8 repelling beads joined by 8 springs into a ring of 8

Classical beads a to h move in three dimensions. Each of the springs ab, ah, bc, cd, de, ef, fg, gh has the energy r²/2, and each of the 28 pairs of beads adds 1/r², r being their distance. Springs can cross. Enclose the lowest energy E₀.

Bounds are rounded outwards (lower ones down, upper ones up), the best c down, and energies in other dimensions up. Gaps come from the printed bounds.

For any w > 0, 1/r² ≥ m(w) − wr²/2 with m = √(2w), and equality at w = 2/r⁴. Giving each pair a weight w leaves Σ m(w) plus a quadratic form in the positions, with the matrix Ω = L − L(w), where L is the springs' graph Laplacian and L(w) that of the weights. So Ω ⪰ 0 proves E₀ ≥ Σ m(w).

Equal weights. The degrees are 2, 2, 2, 2, 2, 2, 2, 2, and det(λ − L) = λ(λ − 2)²(λ − 4)(λ² − 4λ + 2)². Its lowest nonzero root, 0.5858, must cover the eigenvalue 8w of L(w), so w = 0.07322 (rounded down) and E₀ ≥ 10.71.

Paths. There are 8, 8, 8, 4 pairs at graph distances D = 1, 2, 3, 4. Try w = c/D⁴. By Cauchy–Schwarz a pair's r² is at most D times the sum of r² along a shortest path, so it loads each spring there by c/D³, shared equally among such paths. The loads, divided by c, are
ab ah bc cd de ef fg gh: 1 + 2/8 + 3/27 + 2/64 = 1.3924
Loads up to 1 keep Ω ⪰ 0, so c ≈ 0.7182. The unrounded c gives m ≈ 1.198503, 0.299626, 0.133167, 0.074906 and E₀ ≥ 13.34. Testing Ω directly allows c = 0.77, for 13.82.

Free weights. E is convex in the Gram matrix of the beads, so its minimum in 7 dimensions is easy to find, and its unrounded distances give the best w, here rounded down.
pairs | D | r | w | m
ab ah bc cd de ef fg gh | 1 | 1.324 | 0.65 | 1.1402
ac ag bd bh ce df eg fh | 2 | 2.447 | 0.0557 | 0.3338
ad af be bg cf ch dg eh | 3 | 3.197 | 0.0191 | 0.1954
ae bf cg dh | 4 | 3.460 | 0.0139 | 0.1667
Ω has the diagonal 0.537, 0.537, 0.537, 0.537, 0.537, 0.537, 0.537, 0.537, and exact elimination finds only the positive pivots 0.537, 0.308, 0.211, 0.143, 0.08, 0.008, 0.004. So E₀ ≥ 14.0220. Weights of 14 digits (<0.01 s) give 14.029406, and with the best of 150 descents in 3D,
14.029406 ≤ E₀ ≤ 14.029407.

Relative to the upper bound, the gap is 24% with equal weights, 4.9% with paths, 1.5% with the best c and under 0.0001% with free weights. The relaxed optimum spans 2 dimensions (numerically), with Σx² = 12.0, 12.0 along its principal axes. In a ground state the form ½ Σ Ω_ij x_i·x_j of the 14-digit weights can't exceed their gap, 1×10⁻⁶. Past its lowest 3, the eigenvalues of that Ω exceed 0.43, so the squared distances from a plane sum to at most 5×10⁻⁶. In 1D the best found is 22.218.